Weighted clusters for the spin-1 XY model on the trellis lattice, J = (−1, −0.5, −0.4), Δ = 0

Spins 1 sit on the infinite trellis lattice (3³.4²). Its 2D cell has two sites (A1, A2), and A1(1,0) is A1 shifted by (1,0) cells. Each cell's five bonds form three symmetry classes:
class 1, J₁ = −1: A1–A1(1,0), A2–A2(1,0) (making chains)
class 2, J₂ = −0.5: A1–A2, A1–A2(1,0) (making chains)
class 3, J₃ = −0.4: A1–A2(0,1) (making dimers)
H = Σ J (SˣᵢSˣⱼ + SʸᵢSʸⱼ + Δ SᶻᵢSᶻⱼ) counts each bond once, with Δ = 0 and ħ = 1. Bound the ground-state energy per site, e.

Bounds are rounded outwards (lower ones down, upper ones up), and the levels in the term-by-term sum down. Unless stated otherwise, gaps and percentages come from the printed numbers.

Let t₁, t₂, t₃ be the means of ⟨SˣSˣ + SʸSʸ⟩ over each class and z₁, z₂, z₃ those of ⟨SᶻSᶻ⟩ over each class. Then e = −t₁ − 0.5 t₂ − 0.2 t₃. One bond splits by its total Sᶻ, with levels ±√2, 0, 1, −1, 0 in class 1; ±√0.5, 0, 0.5, −0.5, 0 in class 2; ±√0.32, 0, 0.4, −0.4, 0 in class 3. Term by term, e ≥ −1.4143 − 0.7072 − (1/2) × 0.5657 > −2.4044.

Any state bounds e from above. These repeat a unit along the given cell vectors, perhaps with commuting or disjoint gates on top, so that interval arithmetic can evaluate them on the infinite lattice.
optimized unit | repeated by | e ≤
two unentangled spins | (1,0) (0,1) | −1.7 + 10⁻⁶
two spins with 5 commuting gates exp(−iθSᶻSᶻ), one a bond, in local axes | (1,0) (0,1) | −1.7613
one 10-site cluster | (4,1) (1,−1) | −1.7544
one 10-site cluster joined by two 3-site gates | (3,−1) (2,1) | −1.7660

For Anderson's cluster bound, spread one cell's total couplings, −2 for t₁, −1 for t₂, −0.4 for t₃, 0 for z₁, 0 for z₂ and 0 for z₃, over the matching terms in a cluster, to make an operator W. Averaged over its symmetry copies, ⟨W⟩ = 2e in the ground state, so e ≥ λ/2 for its lowest eigenvalue λ. The weights can be tuned, and other terms added with weights that cancel over equivalent places, since neither changes that average. These are five of 28 clusters tried with tuned weights, each the best trade-off of bound and simplicity in its size range, except III, picked as a weaker contrast:
I, A1 with two of its five neighbours and two further sites: A1, A2, A2(1,0), A1(0,−1), A1(1,−1)
II, A1 with its five neighbours: A1, A2(0,1), A2, A2(1,0), A1(1,0), A1(−1,0)
III, a class-3 bond with four of its eight neighbours: A1, A2(0,1), A2, A1(0,1), A2(1,0), A1(−1,1)
IV, a class-3 bond with five of its eight neighbours: A1, A2(0,1), A1(−1,0), A2(−1,1), A1(−1,1), A1(0,1), A2(1,1)
V, A1 with four of its five neighbours and four further sites: A1, A2, A2(1,0), A1(1,0), A1(−1,0), A2(−1,0), A2(2,0), A1(0,−1), A1(1,−1)

The table has certified lower bounds on e, with the number of free weights in brackets. The gap is from a row's best bound to the best trial state's energy, relative to that energy's magnitude, 1.7660.
cluster | sites | bonds by class | equal weights | tuned weights | added one- and two-site terms | added three-site terms | gap | seconds
I | 5 | 2+2+2 | −2.0158 | −1.9740 (2) | −1.9706 (5) | −1.9705 (12) | 12% | 0.4
II | 6 | 3+4+1 | −1.8920 | −1.8699 (4) | −1.8671 (9) | −1.8671 (23) | 5.7% | 1
III | 6 | 2+4+1 | −2.0208 | none free | −2.0196 (1) | none free | 14% | 0.8
IV | 7 | 4+4+2 | −1.8989 | −1.8565 (14) | −1.8490 (42) | −1.8488 (164) | 4.7% | 44
V | 9 | 6+6+2 | −1.8567 | −1.8256 (10) | −1.8236 (31) | not run | 3.3% | 14
On V, tuned weights close 34% of the gap from −1.8567 and added one- and two-site terms 2.2%. The 5 sites of I beat the 6 of III by 0.0491.

Number the sites of V from 1 to 9. Each row's terms share its weight evenly.
for | terms | equal weight | mean in a ground state of that W | tuned weight
t₁ | 1–4, 1–5 | −2/3 | 1.116 | −0.157
t₁ | 2–3 | −1/3 | 1.047 | −1.514
t₁ | 2–6, 3–7 | −2/3 | 1.128 | −0.417
t₁ | 8–9 | −1/3 | 1.224 | 0.088
t₂ | 1–2, 1–3 | −1/3 | 1.019 | −0.948
t₂ | 2–5, 3–4 | −1/3 | 1.052 | −0.239
t₂ | 4–7, 5–6 | −1/3 | 1.111 | 0.187
t₃ | 2–8, 3–9 | −0.4 | 0.999 | −0.4
z₁ | 1–4, 1–5 | 0 | −0.143 | 0.171
z₁ | 2–3 | 0 | −0.087 | −0.779
z₁ | 2–6, 3–7 | 0 | −0.143 | 0.502
z₁ | 8–9 | 0 | −0.256 | 0.106
z₂ | 1–2, 1–3 | 0 | −0.054 | −0.462
z₂ | 2–5, 3–4 | 0 | −0.068 | 0.258
z₂ | 4–7, 5–6 | 0 | −0.130 | 0.204
z₃ | 2–8, 3–9 | 0 | −0.074 | 0
Equal weights let t₁ be 1.047 on 2–3 but 1.224 on the equivalent 8–9. Tuning gives these two terms the weights −1.5 and 0.088, and both means become 1.095 in a mixture of the tuned W's lowest states. For total Sᶻ = 0, 1, 2, 3, 4, W's lowest levels are −3.6512, −3.6344, −3.5826, −3.4905, −3.3461, and no other sector goes below the least of them. With these rounded weights, interval Cholesky factorization proves W ≥ −3.6512, so e ≥ −1.8256.

That optimum still tells apart operators that the lattice makes equivalent. Added terms equalize the sets (a) and (b) in turn, each the best of up to four tried, using two of the 21 further free weights.
set | added terms | mean just before its turn | weight
(a) | SˣSˣ + SʸSʸ on 2–9, 3–8 | 1.000 | −0.059
(a) | SˣSˣ + SʸSʸ on 6–8, 7–9 | 1.087 | 0.059
(b) | SˣSˣ + SʸSʸ on 1–8, 1–9 | 1.014 | −0.046
(b) | SˣSˣ + SʸSʸ on 4–9, 5–8 | 1.073 | 0.046
The 16 earlier weights are now −0.183, −1.418, −0.488, 0.089, −0.947, −0.255, 0.202, −0.4, 0.169, −0.687, 0.416, 0.102, −0.435, 0.229, 0.206, 0. With this rounding, W ≥ −3.6483, so e ≥ −1.8242, a gain of 0.0014. With unrounded weights, the two steps bring 49% and 51% of the gain. The table's −1.8236 comes from a separate certificate, with all 31 free weights tuned to seven decimals.

The best lower bound is the table's entry for V with added one- and two-site terms, whose certificate isn't printed. So −1.8236 ≤ e ≤ −1.7660, which is 0.0660 to 0.1236 below the unentangled state's −1.7. Quantum Monte Carlo on 960 sites at temperature 1/20 gives an uncertified −1.7768 ± 0.0005, 81% of the way from the lower bound to the upper.
uncertified mean | optimum of cluster V | best trial state | difference × coefficient in e
t₁ | 1.0924 | 1.0667 | 0.0257
t₂ | 1.0482 | 1.0258 | 0.0112
t₃ | 1.0353 | 0.9326 | 0.0205
z₁ | −0.1087 | −0.0905 | 0.0000
z₂ | −0.0631 | −0.0455 | 0.0000
z₃ | −0.0568 | 0.0000 | 0.0000
The last column adds up to 0.0574, which differs from cluster V's gap of 0.0576 owing to rounding.

Retuning cluster IV, without added terms, at other values of Δ gives these bounds, beside some of its uncertified means:
Δ | e ≥ | z₁ | z₂ | z₃
−0.6 | −1.9751 | −0.17 | −0.07 | −0.07
−0.4 | −1.9333 | −0.15 | −0.07 | −0.07
−0.2 | −1.8939 | −0.14 | −0.07 | −0.07
0.2 | −1.8212 | −0.12 | −0.07 | −0.06
0.4 | −1.7879 | −0.11 | −0.08 | −0.07
0.8 | −1.7273 | −0.09 | −0.08 | −0.07
Used as a trial state at another Δ, the original ground state has energy e + (−z₁ − 0.5 z₂ − 0.2 z₃)(Δ), which can't be below that row's bound. Since e ≤ −1.7660, Δ = 0.8 gives z₁ + 0.5 z₂ + 0.2 z₃ ≤ (−1.7273 + 1.7660)/(−0.8) ≤ −0.048 and Δ = −0.6 gives z₁ + 0.5 z₂ + 0.2 z₃ ≥ (−1.9751 + 1.7660)/0.6 ≥ −0.349.